Klein–Gordon levels of a spinless particle in the Deutsch potential, from both sides

In the continuum in two dimensions (ħ = c = 1, unit mass), (E − V)²ψ = (1 − ∇²)ψ with V = −0.9(1 − e^(−0.2r))/r. Bound the lowest positive E for m = 0, |m| = 1 and |m| = 2. Errors are relative to the binding energy 1 − E.

Bounds are rounded outwards (lower ones down, upper ones up). Errors come from the printed numbers.

In each sector, and for any φ(r), completing a square gives 1 − ∇² ≥ M = 1 + φ′ + (2|m| + 1)φ/r − φ². A solution needs (E − V)² ≥ M somewhere, and V ≤ 0, so E ≥ inf L with L = V + √M. From above, a trial energy E < 1 is at or above the level once ⟨(E − V)²⟩ ≥ 1 + ⟨p²⟩ in some state, so any reduced radial function u gives E ≤ ⟨V⟩ + √(1 + ⟨p²⟩ − ⟨V²⟩ + ⟨V⟩²). From a simple start, and with coefficients from convex optimization, each step adds the term that does best and can be rounded and proved in interval arithmetic, with near ties going to the shorter formula. A few of the others, picked by rank, are compared with it, using unrounded and uncertified optima. The tables give L at a few radii, the lower bound's error, and the time to round and prove it. Errors are measured from the middle of a validated node count's interval.

Take m = 0.
1. With φ = 0.2, M = 0.2/r + 0.96 and L ≥ 0.877, tightest at r ≈ 2.8.
2. Adding e^(−0.2r) removes 97% of the error. That gain would be 95% as large with r/(5 + r) and 41% with r/(0.25 + r²). With φ = 0.342 − 0.327e^(−0.2r), M = 0.342/r + 0.883036 − 0.327e^(−0.2r)/r + 0.289068e^(−0.2r) − 0.106929e^(−0.4r) and L ≥ 0.89565, tightest at r ≈ 1.6 and 6.4.
3. Adding r/(4 + r²) removes 65% of the error. That gain would be 91% as large with e^(−r) and 38% with e^(−0.5r). With φ = 0.339 − 0.3374e^(−0.2r) + 0.0274r/(4 + r²), M = 0.339/r + 0.885079 − 0.3374e^(−0.2r)/r + 0.2962372e^(−0.2r) − 0.11383876e^(−0.4r) + 0.0548/(4 + r²) − 0.0185772r/(4 + r²) + 0.01848952r e^(−0.2r)/(4 + r²) − 0.05555076r²/(4 + r²)² and L ≥ 0.89603, tightest at r ≈ 1.9 and 6.1.
A node count gives 0.8962330 < E < 0.8962331.
step | L(0.4) | L(1.8) | L(3.9) | L(6.9) | L(10) | error | time
1 | 1.035 | 0.884 | 0.881 | 0.897 | 0.912 | 19% | 20 ms
2 | 0.90363 | 0.89570 | 0.89596 | 0.89567 | 0.89685 | 0.56% | 60 ms
3 | 0.89608 | 0.89604 | 0.89616 | 0.89608 | 0.89731 | 0.20% | 0.2 s
u = √r e^(−0.2r) has ⟨p²⟩ = 1/25 = 0.04, ⟨V⟩ = −3/25 = −0.12 and ⟨V²⟩ ≈ 0.01526, so the root is about 1.01938 and E ≤ 0.8994 (3.1%). u = √r e^(−0.352√(r² + 36)) has ⟨p²⟩ ≈ 0.0405291, ⟨V⟩ ≈ −0.1235231 and ⟨V²⟩ ≈ 0.0158500, so the root is about 1.0197730 and E ≤ 0.896250 (0.016%). The Schrödinger level, near 0.896724 with its rest mass, is too high by about 0.47%.

Take |m| = 1. As V ≥ −0.9/r, N = ½ + √(1 − 0.81) ≈ 0.935890 gives E ≥ N/√(N² + 0.81) ≥ 0.720 (319%).
1. With φ = 0.23, M = 0.69/r + 0.9471 and L ≥ 0.9255, tightest at r ≈ 6.5.
2. Adding r/√(100 + r²) removes 95% of the error. That gain would be 98% as large with r e^(−0.05r). With φ = 0.063 + 0.2677r/√(100 + r²), M = 0.189/r + 0.996031 + 1.0708/√(100 + r²) − 0.0337302r/√(100 + r²) − 0.07166329r²/(100 + r²) − 0.2677r²/(100 + r²)^(3/2) and L ≥ 0.9328, tightest at r ≈ 4.6 and 12.
3. Adding r e^(−r) removes 78% of the error. That gain would be 91% as large with r/(5 + r). With φ = 0.061 + 0.2673r/√(100 + r²) − 0.06r e^(−r), φ′ + 3φ/r = 0.183/r + 0.2673(400 + 3r²)/(100 + r²)^(3/2) + 0.06(r − 4)e^(−r) and L ≥ 0.933106, tightest at r ≈ 2.3, 4.7 and 11.
A node count gives 0.9331903 < E < 0.9331904.
step | L(2) | L(4.7) | L(7.8) | L(12) | L(20) | error | time
1 | 0.9883 | 0.9292 | 0.9265 | 0.9341 | 0.9466 | 12% | 20 ms
2 | 0.94029 | 0.93281 | 0.93300 | 0.93281 | 0.93373 | 0.58% | 0.1 s
3 | 0.933148 | 0.933110 | 0.933152 | 0.933135 | 0.93427 | 0.13% | 0.2 s
u = r^(3/2) e^(−0.22r) has ⟨p²⟩ = 0.0484, ⟨V⟩ = −18249/204800 ≈ −0.08911 and ⟨V²⟩ = 269709/31360000 ≈ 0.00860, so the root is about 1.02359 and E ≤ 0.9345 (2.0%). u = r^(3/2) e^(−0.325√(r² + 64)) has ⟨p²⟩ ≈ 0.0509843, ⟨V⟩ ≈ −0.0917354 and ⟨V²⟩ ≈ 0.0089012, so the root is about 1.0249383 and E ≤ 0.933203 (0.019%).

Take |m| = 2. As V ≥ −0.9/r, N = ½ + √(4 − 0.81) ≈ 2.28606 gives E ≥ N/√(N² + 0.81) ≥ 0.9304 (59%).
1. With φ = 0.23, M = 1.15/r + 0.9471 and L ≥ 0.9527, tightest at r ≈ 11.
2. Adding r/√(100 + r²) removes 97% of the error. That gain would be 94% as large with r e^(−0.05r). With φ = 0.048 + 0.2303r/√(100 + r²), M = 0.24/r + 0.997696 + 1.3818/√(100 + r²) − 0.0221088r/√(100 + r²) − 0.05303809r²/(100 + r²) − 0.2303r²/(100 + r²)^(3/2) and L ≥ 0.95607, tightest at r ≈ 5.5 and 13.
3. Adding r/(2500 + r²) removes 58% of the error. That gain would be 98% as large with r e^(−0.02r). With φ = 0.055 + 0.2103r/√(100 + r²) + 1.96r/(2500 + r²), φ′ + 5φ/r = 0.275/r + 1.0515(120 + r²)/(100 + r²)^(3/2) + 7.84(3750 + r²)/(2500 + r²)² and L ≥ 0.956138, tightest at r ≈ 6.9 and 15.
A node count gives 0.9561866 < E < 0.9561867.
step | L(4) | L(8.2) | L(12) | L(18) | L(30) | error | time
1 | 0.9872 | 0.9543 | 0.9530 | 0.9568 | 0.9628 | 8.0% | 20 ms
2 | 0.95662 | 0.95619 | 0.95609 | 0.95622 | 0.95705 | 0.27% | 0.1 s
3 | 0.95745 | 0.956158 | 0.956151 | 0.956150 | 0.956158 | 0.11% | 0.2 s
u = r^(5/2) e^(−0.22r) has ⟨p²⟩ = 0.0484, ⟨V⟩ ≈ −0.067036 and ⟨V²⟩ ≈ 0.004928, so the root is about 1.023702 and E ≤ 0.95667 (1.1%). u = r^3.23 e^(−0.288r) has ⟨p²⟩ ≈ 0.0504649, ⟨V⟩ ≈ −0.0685458 and ⟨V²⟩ ≈ 0.0050535, so the root is about 1.0247487 and E ≤ 0.956203 (0.037%).

Without the node counts, the best bounds above put the steps from one of these levels to the next between 0.03685 and 0.03718, and between 0.02293 and 0.02310.